A sum of squares for the Majorana–Hubbard model on an infinite chain of period two

The γᵢ are Hermitian, with γᵢγⱼ + γⱼγᵢ = 2δᵢⱼ, and both fermion parities are allowed. A string is a Hermitian product such as iγ₁γ₂, and squares to 1. H is the sum of h over all shifts of the site numbers by multiples of 2. Enclose the ground-state energy per cell, e₀, for
  (a) h = 2iγ₁γ₂ − iγ₂γ₃ + 3γ₁γ₂γ₃γ₄ + 3γ₂γ₃γ₄γ₅
  (b) h = 3iγ₁γ₂ + 3iγ₂γ₃ + γ₁γ₂γ₄γ₅ − γ₂γ₃γ₅γ₆
  (c) h = 2iγ₁γ₂ − iγ₂γ₃ + 2γ₁γ₂γ₄γ₅ + 2γ₂γ₃γ₅γ₆

Bounds are rounded outwards (lower ones down, upper ones up). Unless stated otherwise, percentages come from the rounded numbers as printed.

(a) Giving each term its own lowest eigenvalue, e₀ ≥ −9. The aim is to write the energy as a constant plus squares A†A, whose means cannot be negative. H is unchanged by shifts. Average the ground state over them, and write ≃ between operators that then have equal means. Take
  A₁ = 7 − 4iγ₃γ₄ + 4γ₃γ₄γ₅γ₆ + 8iγ₅γ₆ − 4iγ₆γ₇ − γ₄γ₈ + 2iγ₁γ₃γ₄γ₅ + 4iγ₅γ₇γ₈γ₉
    A₁†A₁ = 182 − 120iγ₃γ₄ + 120γ₃γ₄γ₅γ₆ + 144iγ₅γ₆ − 56iγ₆γ₇ − 32γ₃γ₄γ₆γ₇ + 8iγ₃γ₈ − 8γ₃γ₅γ₆γ₈ + 16iγ₁γ₆ − 32iγ₃γ₄γ₆γ₇γ₈γ₉ + 32γ₁γ₃γ₄γ₆ + 64γ₆γ₇γ₈γ₉ + 32γ₅γ₆γ₈γ₉ ≃ 182 + 24iγ₁γ₂ + 120γ₁γ₂γ₃γ₄ − 56iγ₂γ₃ + 24iγ₁γ₆ + 24γ₁γ₃γ₄γ₆ − 32iγ₁γ₂γ₄γ₅γ₆γ₇ + 64γ₂γ₃γ₄γ₅
  A₂ = 7 + 2iγ₁γ₂ + 8γ₄γ₅γ₆γ₇ + 2γ₅γ₆γ₇γ₈ + 2iγ₇γ₈ + γ₁γ₃ + 2γ₃γ₇ − 4iγ₃γ₅γ₆γ₇
    A₂†A₂ = 146 + 28iγ₁γ₂ + 112γ₄γ₅γ₆γ₇ + 28γ₅γ₆γ₇γ₈ + 28iγ₇γ₈ + 32iγ₁γ₂γ₄γ₅γ₆γ₇ + 8iγ₁γ₂γ₅γ₆γ₇γ₈ − 8γ₁γ₂γ₇γ₈ − 4iγ₂γ₃ + 32γ₃γ₄γ₅γ₆ + 64iγ₃γ₄ − 24iγ₅γ₆ − 24γ₃γ₅γ₆γ₈ − 24iγ₃γ₈ ≃ 146 + 96iγ₁γ₂ + 112γ₂γ₃γ₄γ₅ + 60γ₁γ₂γ₃γ₄ + 32iγ₁γ₂γ₄γ₅γ₆γ₇ + 8iγ₁γ₂γ₅γ₆γ₇γ₈ − 8γ₁γ₂γ₇γ₈ − 4iγ₂γ₃ − 24γ₁γ₃γ₄γ₆ − 24iγ₁γ₆
Let W = A₁†A₁ + A₂†A₂, and compare it with the energy term by term:
operator | coefficient in W | in 60h
iγ₁γ₂ | 24 + 96 = 120 | 120
iγ₂γ₃ | −56 − 4 = −60 | −60
γ₁γ₂γ₃γ₄ | 120 + 60 = 180 | 180
γ₂γ₃γ₄γ₅ | 64 + 112 = 176 | 180
iγ₁γ₆ | 24 − 24 = 0 | 0
γ₁γ₃γ₄γ₆ | 24 − 24 = 0 | 0
iγ₁γ₂γ₄γ₅γ₆γ₇ | −32 + 32 = 0 | 0
iγ₁γ₂γ₅γ₆γ₇γ₈ | 8 | 0
γ₁γ₂γ₇γ₈ | −8 | 0
1 | 182 + 146 = 328 | 0
So 60h ≃ W − 328 + 4γ₂γ₃γ₄γ₅ − 8iγ₁γ₂γ₅γ₆γ₇γ₈ + 8γ₁γ₂γ₇γ₈. As ⟨W⟩ ≥ 0 and no string's mean exceeds 1 in size, e₀ ≥ (−328 − 4 − 8 − 8)/60 = −29/5 = −5.8.

For an upper bound, take the state with iγ₁γ₂ = −1, repeated every two sites. Only products of the fixed strings have nonzero means, so ⟨iγ₂γ₃⟩ = ⟨γ₂γ₃γ₄γ₅⟩ = 0, ⟨γ₁γ₂γ₃γ₄⟩ = −1. This gives ⟨h⟩ = 2·(−1) + 3·(−1) = −5.

Hence −5.8 ≤ e₀ ≤ −5, a gap of 16% of the trial energy's depth below the spectrum's mean (at 0). A ring of 16 sites gives −5.384 (uncertified). Of the unrounded lower bound's slack in that ring, in shares rounded to add up, the squares in turn hold 51%, 28%, and the leftover terms 21%.

(b) Term by term, e₀ ≥ −8. Average as before. Take
  A₁ = 3 + 3iγ₂γ₃ + γ₁γ₂γ₄γ₅ + iγ₅γ₆ − 2γ₂γ₄
    A₁†A₁ = 24 + 18iγ₂γ₃ + 6γ₁γ₂γ₄γ₅ + 6iγ₅γ₆ − 6γ₂γ₃γ₅γ₆ + 12iγ₃γ₄ ≃ 24 + 18iγ₂γ₃ + 6γ₁γ₂γ₄γ₅ + 18iγ₁γ₂ − 6γ₂γ₃γ₅γ₆
Let W = A₁†A₁:
operator | in W | in 6h
iγ₁γ₂ | 18 | 18
iγ₂γ₃ | 18 | 18
γ₁γ₂γ₄γ₅ | 6 | 6
γ₂γ₃γ₅γ₆ | −6 | −6
1 | 24 | 0
So 6h ≃ W − 24. As ⟨W⟩ ≥ 0, e₀ ≥ −4.

For an upper bound, start from the state with iγ₁γ₂ = iγ₃γ₄ = −1, repeated every four sites. With c = cos θ and s = sin θ, U = exp(iθG/2) has U†PU = cP + i·sPG if P anticommutes with G. Apply U, with all its repeats, in turn for
  G = iγ₄γ₆, c₁ = 15/17, s₁ = 8/17
  G = iγ₁γ₃, c₂ = 12/13, s₂ = −5/13
Only products of the fixed strings have nonzero means in the starting state, so ⟨iγ₁γ₂⟩ = ⟨iγ₃γ₄⟩ = −c₁c₂ = −180/221, ⟨iγ₂γ₃⟩ = c₁s₂ = −75/221, ⟨γ₁γ₂γ₄γ₅⟩ = −c₁s₁c₂² = −17280/48841, ⟨γ₂γ₃γ₅γ₆⟩ = c₁²c₂s₂ = −13500/48841, ⟨iγ₄γ₅⟩ = −s₁c₂ = −96/221, ⟨γ₃γ₄γ₆γ₇⟩ = c₂s₂ = −60/169, ⟨γ₄γ₅γ₇γ₈⟩ = −c₁s₁ = −120/289. The terms of h and of its shift by 2 give e₀ ≤ [3·(−180/221) + 3·(−75/221) − 17280/48841 + 13500/48841 + 3·(−180/221) + 3·(−96/221) − 60/169 + 120/289]/2 ≤ −3.6126.

Hence −4 ≤ e₀ ≤ −3.6126, a gap of 11% of the trial energy's depth below the spectrum's mean (at 0). A ring of 16 sites gives −3.771.

(c) Term by term, e₀ ≥ −7. Average as before. Take
  A₁ = 10 + 3γ₂γ₃γ₅γ₆ + 4γ₄γ₅γ₇γ₈ + 5iγ₅γ₆ − iγ₆γ₇ + 5γ₆γ₇γ₉γ₁₀
    A₁² = 176 + 60γ₂γ₃γ₅γ₆ + 80γ₄γ₅γ₇γ₈ + 100iγ₅γ₆ − 20iγ₆γ₇ + 100γ₆γ₇γ₉γ₁₀ − 30iγ₂γ₃ + 10iγ₉γ₁₀ ≃ 176 + 240γ₂γ₃γ₅γ₆ + 110iγ₁γ₂ − 50iγ₂γ₃
  A₂ = 3 + 2γ₁γ₂γ₄γ₅ + 2γ₃γ₄γ₆γ₇ + iγ₅γ₆ + 2γ₅γ₆γ₈γ₉ − iγ₈γ₉ + iγ₁γ₂γ₄γ₆ − iγ₃γ₄γ₅γ₇
    A₂†A₂ = 25 + 10γ₁γ₂γ₄γ₅ + 10γ₃γ₄γ₆γ₇ + 18iγ₅γ₆ + 14γ₅γ₆γ₈γ₉ − 10iγ₈γ₉ ≃ 25 + 34γ₁γ₂γ₄γ₅ + 18iγ₁γ₂ − 10iγ₂γ₃
Let W = A₁² + 7A₂†A₂:
operator | in W | in 120h
iγ₁γ₂ | 110 + 7·18 = 236 | 240
iγ₂γ₃ | −50 + 7·(−10) = −120 | −120
γ₁γ₂γ₄γ₅ | 7·34 = 238 | 240
γ₂γ₃γ₅γ₆ | 240 | 240
1 | 176 + 7·25 = 351 | 0
So 120h ≃ W − 351 + 4iγ₁γ₂ + 2γ₁γ₂γ₄γ₅. Thus e₀ ≥ (−351 − 4 − 2)/120 = −2.975.

For an upper bound, start from the state with iγ₁γ₂ = iγ₃γ₄ = −1, repeated every four sites. Apply U, with all its repeats, in turn for
  G = iγ₄γ₆, c₁ = 12/13, s₁ = 5/13
  G = iγ₂γ₄, c₂ = 12/13, s₂ = 5/13
Then ⟨iγ₁γ₂⟩ = ⟨iγ₃γ₄⟩ = −c₁c₂ = −144/169, ⟨iγ₂γ₃⟩ = −c₁s₂ = −60/169, ⟨γ₁γ₂γ₄γ₅⟩ = −c₁s₁ = −60/169, ⟨γ₂γ₃γ₅γ₆⟩ = −c₂s₂ = −60/169, ⟨iγ₄γ₅⟩ = −s₁c₂ = −60/169, ⟨γ₃γ₄γ₆γ₇⟩ = −c₁²c₂s₂ = −8640/28561, ⟨γ₄γ₅γ₇γ₈⟩ = −c₁s₁c₂² = −8640/28561. The terms of h and of its shift by 2 give e₀ ≤ [2·(−144/169) + 60/169 + 2·(−60/169) + 2·(−60/169) + 2·(−144/169) + 60/169 + 2·(−8640/28561) + 2·(−8640/28561)]/2 ≤ −2.6641.

Hence −2.975 ≤ e₀ ≤ −2.6641, a gap of 12% of the trial energy's depth below the spectrum's mean (at 0). A ring of 16 sites gives −2.804. The squares hold 59%, 31%, and the leftover terms 10%.